Certifying the spin gap of a C₁₂H₁₀ hydrocarbon with one pentagon and one hexagon in the Pariser–Parr–Pople model

The molecule is C₁₂H₁₀, with the SMILES C=C1C=CC(=C2C=CC=C2)C=C1. Its 12 carbons, numbered in that order, have one π orbital each, and the 13 bonds are 1–2–…–10, 11–12, 2–12, 5–11 and 6–10. The Hamiltonian is H = −t Σ hᵢⱼ + U Σ nᵢ↑nᵢ↓ + Σ Vᵢⱼ(nᵢ − 1)(nⱼ − 1), where hᵢⱼ = Σσ (c†ᵢσ cⱼσ + h.c.) hops along a bond. Here t = 2.4 eV and U = 8 eV. The geometry is idealized as flat, with bonds of 1.4 Å, regular rings and radial bonds from the rings; 4–5–6–10 is trans. The last sum has each pair of atoms once. At r Å apart, Vᵢⱼ is the screened form U/(2√(1 + 0.6117r²)) rounded to 0.01 eV, which at the shortest distances gives 2.70 eV at 1.40 Å, 1.97 eV at 2.265 Å and 1.87 eV at 2.42 Å.

For 12 π electrons in this finite lattice model, E(S) is the lowest energy with total spin S. Which spin lies lowest, and by how much?

Bounds are rounded outwards (lower ones down, upper ones up). Gaps and ratios come from the rounded numbers.

The Hückel levels are −5.544, −4.716, −3.293, −2.400, −1.483, −1.403, 0.146, 2.400, 2.675, 3.883, 4.322 and 5.413 eV, so 12 free electrons close a shell below a gap of 1.549 eV. Atom by atom, the frontier orbitals are (0.35, 0.20, −0.11, −0.27, −0.04, 0.51, 0.17, −0.41, −0.41, 0.17, −0.27, −0.11) at −1.403 eV and (0.70, −0.04, −0.35, 0.06, 0.35, −0.15, −0.17, 0.16, 0.16, −0.17, 0.06, −0.35) at 0.146 eV. The odd ring on atoms 6, 7, 8, 9 and 10 puts the graph outside Lieb's theorem. The table has the first four of the seven possible spins.

S | multiplets | free electrons | E(S) ≤ (Lanczos vector)
0 | 226,512 | −37.68 | −23.608
1 | 382,239 | −36.13 | −23.022
2 | 196,625 | −32.25 | −20.172
3 | 44,044 | −27.17 | −16.990

The trial states suggest Δ = E(1) − E(0) ≈ 0.586 eV, but a positive lower bound on Δ needs a lower bound on E(1) above −23.608 eV. We minimize ⟨H⟩ over moments for which ⟨A†B⟩ is a positive semidefinite matrix, and verify the dual solution in interval arithmetic. The sector enters as ⟨A†Z⟩ = 0 for Z = Σnᵢ − 12 and the total Sᶻ − S and S⁺, which annihilate a multiplet's top state. Moments are averaged over the symmetry (3↔12, 4↔11, 7↔10, 8↔9). Rung 0 draws A and B from 1, cᵢσ, nᵢ, nᵢ↑nᵢ↓, cᵢ↑cᵢ↓ and the spins Sᵢ, and each later rung adds a family, all together with adjoints, spin-rotated images and i ↔ j.

rung | added | moments | seconds | E(0) ≥ | E(1) ≥ | Δ ≥ | Δ ≤
0 | – | 278 and 506 | 0.4 | −36.895 | −36.089 | −12.481 | 13.873
1 | nᵢ↓cᵢ↑ on the 12 atoms | 388 and 726 | 0.8 | −26.925 | −26.009 | −2.401 | 3.903
2 | c†ᵢσ cⱼσ′ and cᵢσ cⱼσ′ on the 13 bonds | 886 and 2048 | 9.2 | −25.956 | −24.954 | −1.346 | 2.934
3 | Sᶻᵢcⱼ↑ + S⁻ᵢcⱼ↓ on the 13 bonds | 1283 and 2842 | 16 | −24.852 | −24.188 | −0.580 | 1.830
4 | nᵢcⱼ↑ on the 13 bonds | 1935 and 4163 | 44 | −24.655 | −24.002 | −0.394 | 1.633

No rung proves Δ > 0: the last leaves 0.980 eV between the bounds on E(1), which is 1.7 times the expected gap. The differences of each rung's two lower bounds, 0.916, 1.002, 0.664 and 0.653 eV from rung 1 on, are only estimates. At rung 2, a rotation-invariant mixture with only ⟨S²⟩ ≥ 2 has 886 moments and gives E(1) ≥ −25.922 eV, a loss of 0.968 eV. Keeping Sᶻ = 1 but dropping the condition on S⁺ gives −24.970 eV, a loss of 0.016 eV.

Some uncertified moments at rung 4, beside the symmetry-averaged trial states', are:

moment | S = 0, optimum | S = 0, trial | S = 1, optimum | S = 1, trial
⟨Sᶻ₁⟩ | 0.000 | 0.000 | 0.335 | 0.340
⟨Sᶻ₂⟩ | 0.000 | 0.000 | −0.025 | −0.068
⟨Sᶻ₃⟩ | 0.000 | 0.000 | 0.075 | 0.101
⟨Sᶻ₄⟩ | 0.000 | 0.000 | 0.013 | −0.054
⟨Sᶻ₅⟩ | 0.000 | 0.000 | 0.056 | 0.095
⟨Sᶻ₆⟩ | 0.000 | 0.000 | 0.069 | −0.078
⟨Sᶻ₇⟩ | 0.000 | 0.000 | 0.112 | 0.258
⟨Sᶻ₈⟩ | 0.000 | 0.000 | 0.084 | 0.051
⟨h₁₂⟩ | 1.206 | 1.294 | 1.004 | 1.079
⟨h₂₃⟩ | 0.960 | 0.889 | 1.042 | 1.013
⟨h₃₄⟩ | 1.371 | 1.441 | 1.280 | 1.321
⟨h₄₅⟩ | 1.014 | 0.932 | 1.069 | 1.104
⟨h₅₆⟩ | 0.975 | 1.122 | 0.840 | 0.727
⟨h₆₇⟩ | 0.940 | 0.798 | 0.993 | 1.125
⟨h₇₈⟩ | 1.286 | 1.489 | 1.102 | 0.709
⟨h₈₉⟩ | 0.972 | 0.767 | 1.099 | 1.519
electrons per orbital at −2.400 | 1.886 | 1.899 | 1.875 | 1.900
electrons per orbital at −1.483 | 1.660 | 1.873 | 1.437 | 1.010
electrons per orbital at −1.403 | 1.576 | 1.482 | 1.433 | 1.823
electrons per orbital at 0.146 | 0.651 | 0.530 | 0.963 | 1.028

For the plain Hubbard model on the same graph, in units of t, the first rungs give these lower bounds on Δ.

model | E(0) ≤ | E(1) ≤ | difference | rung 1 | rung 2
Hubbard, U = 1t | −12.839 | −12.390 | 0.449 | 0.212 | 0.225
Hubbard, U = 2t | −10.449 | −10.140 | 0.309 | −0.343 | −0.303
Hubbard, U = 4t | −7.112 | −6.937 | 0.175 | −1.021 | −0.937